Bose–Bose mixture on the zigzag chain at filling 1/2 + 1/2

Each site of the infinite zigzag chain (short bonds join i to i + 1, and long bonds i to i + 2) holds any number of bosons a and b, with n = n_a + n_b. A site has 2 short bonds and 2 long bonds.
H = −Σ_short K_ij − ½ Σ_long K_ij + Σ u_i, with K_ij = a_i†a_j + ½b_i†b_j + h.c. and u = 6n_a(n_a − 1) + 6n_b(n_b − 1) + 3n_a n_b.
Bound e, the lowest energy per site at mean density ⟨n_a⟩ = 1/2 and ⟨n_b⟩ = 1/2.

Bounds and percentage ranges are rounded outwards (lower ends down, upper ends up). Gaps and other percentages come from the printed numbers.

Anderson's bound writes H as a sum of overlapping cluster Hamiltonians h, each at least its lowest level. Single bonds need no chemical potential here. Each h conserves N = Σ n, so small N can be diagonalized (levels at or near the minimum are rounded down, to certified floors). For the tail of large N, h is bounded by a sum of one-site floors, since K_ij ≤ κ_i + κ_j with κ = n_a + ½n_b, and minimizing over the composition gives u ≥ (15/4)n² − 6n. Of the coefficients of n_a and n_b, the lower is used for n.
A short bond has h = −K₁₂ + (1/3)(u₁ + u₂). On |a, b⟩, |ab, 0⟩ (symmetrized) it is [0, −3/2; −3/2, 1]. For N = 0…4 the lowest levels, with their (N_a, N_b), are 0, −1 (1, 0), −1.0812 (1, 1), −0.354 (2, 1), 0.932 (2, 2). For whole n the floor is 1.25n² − 3n ≥ 3n − 7 on each end, so h ≥ 3N − 14, which is at least 1 from N = 5 on.
A long bond has 1/2 times the h of a short bond.
So e ≥ −1.0812 − 0.5406 ≥ −1.622.

For the star of bonds around a site, let h be 0.58u − 0.37n_a − 0.7n_b at the centre, plus the mean of 0.3u − 0.07n_a − 0.31n_b − K over its 2 short neighbours, plus the mean of 0.12u + 0.01n_a − 0.09n_b − 0.5K over its 2 long neighbours. For N = 0…8 the lowest levels, with their (N_a, N_b), are 0, −1.008 (1, 0), −1.45 (1, 1), −1.677 (2, 1), −1.779 (2, 2), −1.7934 (3, 2), −1.734 (3, 3), −1.584 (3, 4), −1.317 (4, 4), and none is below −0.857 from there to N = 13. For whole n the floor is 2.175n² − 5.35n ≥ n − 4.175 on the centre, 0.5625n² − 1.435n ≥ n − 2.62 on each of 2 tips and 0.225n² − 0.605n ≥ n − 2.82 on each of 2 tips, so h ≥ N − 15.055, which is at least −1.055 from N = 14 on. The stars add up to H with u replaced by u − 0.43n_a − 1.1n_b, so e ≥ 0.765 − 1.7934 ≥ −1.029.

Trial states bound e from above. The best Gutzwiller product of one-site states that was found has probabilities P(0), P(1), … ≈ 0.187, 0.631, 0.177, 0.005, <0.001, … with |⟨a⟩| = 0.59 and |⟨b⟩| = 0.54. From its unrounded amplitudes, on-site energy 0.7558 and hopping −1.4907 give e ≤ −0.734. Products of clusters of 2 sites, holding 1/2 of the short bonds, give −0.773. Matrix-product states of bond dimension 2, 4, 8 and 12 give −0.835, −0.887, −0.902 and −0.905.

In the table, a cluster's bonds first have equal weights within a class, each with its share of its ends. Then each u, n_a, n_b and bond gets its own weight. The chemical potential is optimized for every entry. Sectors up to the listed N are certified one by one, on symmetric states, which hold the lowest level by Perron–Frobenius. Gaps from the reweighted bounds to −0.905 are relative to T = 1.61, the size of the hopping energy in the matrix-product state.
clusters | sites | N ≤ | states in the largest sector | e ≥ (equal) | e ≥ (reweighted) | gap | seconds
bonds | 2, 2 | 18 | 50 | −1.622 | −1.622 | 45% | 1
pairs of adjacent bonds of one class | 3, 3 | 8 | 117 | −1.221 | −1.211 | 19% | 0.8
triangles | 3 | 8 | 117 | −1.183 | −1.183 | 17% | 0.3
two triangles on one bond | 4 | 10 | 1568 | −1.118 | −1.109 | 13% | 3
stars | 5 | 13 | 19100 | −1.033 | −1.028 | 7.6% | 37

Once averaged over the lattice's symmetries, a state has the same ⟨n⟩, ⟨u⟩ and ⟨K⟩ throughout each class, and reweighting exploits that. The optimum of the equally weighted stars has these uncertified averages:
part | averages | its best share of the class's u or K
α: 1 site of degree 4 | ⟨n⟩ = 1.00, ⟨u⟩ = 0.72 | 0.58
β: 2 sites of degree 1 | ⟨n⟩ = 1.00, ⟨u⟩ = 0.64 | 0.30
γ: 2 sites of degree 1 | ⟨n⟩ = 1.00, ⟨u⟩ = 0.54 | 0.12
2 short bonds α–β | ⟨K⟩ = 1.19 | 1.00
2 long bonds α–γ | ⟨K⟩ = 1.02 | 1.00
After reweighting, ⟨u⟩ = 0.67 on sites, ⟨K⟩ = 1.17 on short bonds and ⟨K⟩ = 1.06 on long bonds. Leaving the weights of n or of u unoptimized gives −1.028 or −1.033. With all weights free, also making equivalent sites agree on every P(n) up to n = 4 gives −1.024. At the reweighted optimum (−1.028) the 5-site cluster has N = 5, and P(n) ≈ 0.180, 0.643, 0.174, 0.003, <0.001, … on a site of degree 4, against 0.181, 0.642, 0.173, 0.004, <0.001, … in the matrix-product state. Thus −1.024 ≤ e ≤ −0.905, and the Gutzwiller bound is too high by 10% to 19% of T.

With the hopping scaled by s, using reweighted two triangles on one bond:
s | e ≥ | Gutzwiller e ≤
1/4 | −0.072 | 0.000
1/2 | −0.315 | −0.104
3/4 | −0.682 | −0.385
5/4 | −1.567 | −1.124
3/2 | −2.045 | −1.543
2 | −3.040 | −2.438
As e is concave in s, the true hopping energy at s = 1 is at least (−3.04 + 0.905)/1 = −2.135 and at most (−0.905 + 0.315)/0.5 = −1.18.